The magnetization curve of the spin-1 Heisenberg diamond chain

Each cell n ∈ ℤ has spins aₙ, bₙ and cₙ of length 1 (ħ = 1), and

H = H₀ − h Sᶻ_total, with H₀ = Σₙ [aₙ·bₙ + aₙ·cₙ + bₙ·aₙ₊₁ + cₙ·aₙ₊₁ + 1.5 bₙ·cₙ].

Bound M, the ground state's Sᶻ per cell, for h ≥ 0.

Bounds on energies, M and h are rounded outwards (lower ones down, upper ones up). Widths come from the printed bounds.

Let e(h) be the ground-state energy per cell. At h = 2.5, the translates of

K = a₁·b₁ + a₁·c₁ + b₁·a₂ + c₁·a₂ + 1.5 b₁·c₁ − 1.25 aᶻ₁ − 1.25 aᶻ₂ − 2.5 bᶻ₁ − 2.5 cᶻ₁

add up to H. The lowest sectors of K begin at −6.038 for total Sᶻ = 0 (19 states), −6.0524 for 1 (16), −5.545 for 2 (10) and −4.5 for 3 (4). The lowest is a root of 32λ⁴ + 176λ³ − 498λ² − 2411λ − 269. So e(2.5) ≥ −6.053.

Below, L ≤ e comes in the same way from clusters of up to seven spins, with optimized weights. These are separate certificates, which are not printed, and L(2.5) = −5.933 improves on the bound from K. A matrix-product state with ⟨H₀⟩ ≤ ε and magnetization m (both rounded safely) gives e ≤ U = ε − hm, rounded up. Reversing all spins shows that M ≥ 0 for h > 0. A ground state at h is a trial state at h′, so (h′ − h)M ≤ U(h) − L(h′), and the best h′ on each side gives the last column. A cluster certificate proves M = 3 for h > 6.001.

h | ε | m | U | L | proved M
0 | −4.3029 | 0 | −4.3029 | −4.374 | within ±0.23
0.5 | −4.266 | 0.0819 | −4.3069 | −4.413 | 0 to 0.45
1 | −4.0983 | 0.3082 | −4.4065 | −4.53 | 0.03 to 1.02
1.5 | −3.3938 | 1 | −4.8938 | −4.931 | 0.72 to 1.04
2 | −3.3938 | 1 | −5.3938 | −5.423 | 0.92 to 1.08
2.5 | −3.3938 | 1 | −5.8938 | −5.933 | 0.96 to 1.26
3 | −2.76 | 1.2235 | −6.4305 | −6.522 | 1.00 to 1.55
3.5 | −1.8973 | 1.4891 | −7.1091 | −7.204 | 1.17 to 1.78
4 | −0.9101 | 1.7523 | −7.9193 | −7.996 | 1.43 to 2.04
4.5 | 0.1901 | 2.0116 | −8.8621 | −8.938 | 1.73 to 2.30
5 | 1.4703 | 2.2811 | −9.9352 | −10.009 | 1.99 to 2.51
5.5 | 2.8856 | 2.5506 | −11.1427 | −11.188 | 2.26 to 2.72
6 | 5.5 | 2.99999 | −12.49994 | −12.50001 | 2.62 to 3
6.5 | 5.5 | 3 | −14 | −14 | 3

The trial energy −3.3938 − h exceeds L(1.5) by at most 0.0372 and L(2.5) by at most 0.0392, so 1 − 0.0372/(h − 1.5) ≤ M ≤ 1 + 0.0392/(2.5 − h) in between. For 1.75 ≤ h ≤ 2.25, this keeps M within 0.85 to 1.16, where 1 is 1/3 of saturation. The trial state at h = 1.5 has, averaged over n, ⟨aᶻₙ⟩ = −0.750, ⟨bᶻₙ⟩ = 0.875, ⟨cᶻₙ⟩ = 0.875, ⟨aₙ·bₙ⟩ = −1.224, ⟨aₙ·cₙ⟩ = −1.224, ⟨bₙ·aₙ₊₁⟩ = −1.224, ⟨cₙ·aₙ₊₁⟩ = −1.224 and ⟨bₙ·cₙ⟩ = 1.000.

At h = 2, the rows 1.5 and 2.5 give (−4.931 + 5.3938)/0.5 ≤ M ≤ (−5.3938 + 5.933)/0.5. That interval depends on the cluster (a run of sites in the order a₁, b₁, c₁, a₂, …) as follows.

best of up to three clusters of each length, by the sum of both L | L(1.5) | L(2.5) | M(2) | width, as a part of saturation | time
a₁…a₂ | −5.239 | −6.053 | 0.30 to 1.32 | 34% | 0.04 s
a₁…b₂ | −5.184 | −6.039 | 0.41 to 1.30 | 30% | 0.2 s
a₁…c₂ | −5.003 | −6.009 | 0.78 to 1.24 | 15% | 0.5 s
first table (up to 7 spins) | −4.931 | −5.933 | 0.92 to 1.08 | 5.3% | 1 s

The rounded table can't prove an exactly flat plateau, but it limits how wide one can be. A state of magnetization M has ⟨H₀⟩ ≥ L + hM for every row of the first table. To be a ground state it must lie at or below every trial energy, which is possible only between the fields listed here for chosen values of M.

M | ⟨H₀⟩ ≥ | lowest h | highest h
0 | −4.374 | 0 | (−4.0983 + 4.374)/0.3082 ≤ 0.90
1 | −3.423 | (−3.423 + 4.0983)/(1 − 0.3082) ≥ 0.97 | (−2.76 + 3.423)/(1.2235 − 1) ≤ 2.97
2 | 0.062 | (0.062 + 0.9101)/(2 − 1.7523) ≥ 3.92 | (1.4703 − 0.062)/(2.2811 − 2) ≤ 5.01